A ring of 11 squares around 2/5 of a flux quantum

· · A B
C D E F
G ○ H ·
I J K ·

A flux f = 2/5 threads the hole ○, and the lettered unit squares are field-free, with Neumann walls. Bound the lowest eigenvalue λ₁ of the continuum magnetic Laplacian.

Bounds, including those on the difference between two levels, are rounded outwards (lower ones down, upper ones up). Gaps and that difference come from the printed bounds.

For an upper bound, let ψ have constant modulus, and let its phase change only across the strips from the hole to the outside: D, G, H and J of length 1. They add like resistors, to Σ1/length = 4, so λ₁ ≤ (4π/5)²/(11×4) ≤ 0.144.

From below, split ψ into its means on the squares and a remainder, which costs at least π². That gives 1/λ₁ ≤ 1/a + 1/π², where a is the lowest level of the squares' graph Laplacian, with the phase 4π/5 on IJ. Less 0.0628, that matrix has these Gaussian pivots:

square | neighbours | diagonal | pivot
A | B E | 1.9372 | 1.937
B | A F | 1.9372 | 1.421
C | D G | 1.9372 | 1.937
D | C E | 1.9372 | 1.421
E | A D F H | 3.9372 | 2.530
F | B E | 1.9372 | 0.499
G | C I | 1.9372 | 1.104
H | E K | 1.9372 | 0.845
I | G J | 1.9372 | 0.910
J | I K | 1.9372 | 0.838
K | H J | 1.9372 | 0.00063

All 11 are positive, so a > 0.0628 and λ₁ ≥ 0.0624. On Crouzeix–Raviart triangles of diameter h:

h | edges | Liu's bound | linear Ritz | gap/Ritz | time
1 | 76 | 0.0710 | 0.0943 | 25% | 10 ms
1/2 | 284 | 0.0764 | 0.0856 | 11% | 30 ms
1/4 | 1096 | 0.0788 | 0.0825 | 4.5% | 60 ms
1/8 | 4304 | 0.0798 | 0.0813 | 1.8% | 0.2 s

Given Liu's bound on a higher level, Lehmann–Goerisch with quartic elements encloses two.

f | graph bound | given | λ₁ | λ₂ | strips' bound
1/12 | 0.00309 | λ₃ ≥ 0.743 | 0.004037 to 0.004038 | 0.3412 to 0.3413 | π²/1584 ≤ 0.00624
1/6 | 0.0121 | λ₃ ≥ 0.736 | 0.01594 to 0.01595 | 0.3198 to 0.3199 | π²/396 ≤ 0.0250
1/4 | 0.0269 | λ₃ ≥ 0.729 | 0.03502 to 0.03504 | 0.2880 to 0.2881 | π²/176 ≤ 0.0561
1/3 | 0.0459 | λ₃ ≥ 0.723 | 0.05962 to 0.05964 | 0.2510 to 0.2511 | π²/99 ≤ 0.0997
2/5 | 0.0624 | λ₃ ≥ 0.719 | 0.08054 to 0.08056 | 0.2226 to 0.2227 | 4π²/275 ≤ 0.144
5/12 | 0.0662 | λ₃ ≥ 0.719 | 0.08534 to 0.08536 | 0.2165 to 0.2166 | 25π²/1584 ≤ 0.156
1/2 | 0.0770 | λ₃ ≥ 0.717 | 0.09882 to 0.09883 | 0.1998 to 0.1999 | π²/44 ≤ 0.225

At f = 1/2 they avoid crossing by 0.100 to 0.102, and the lower quartic state has these probabilities, in percent and uncertified:

   ·    · 17.8 19.5
 4.8  9.1 14.2 17.8
 1.4    ○  9.1    ·
 0.1  1.4  4.8    ·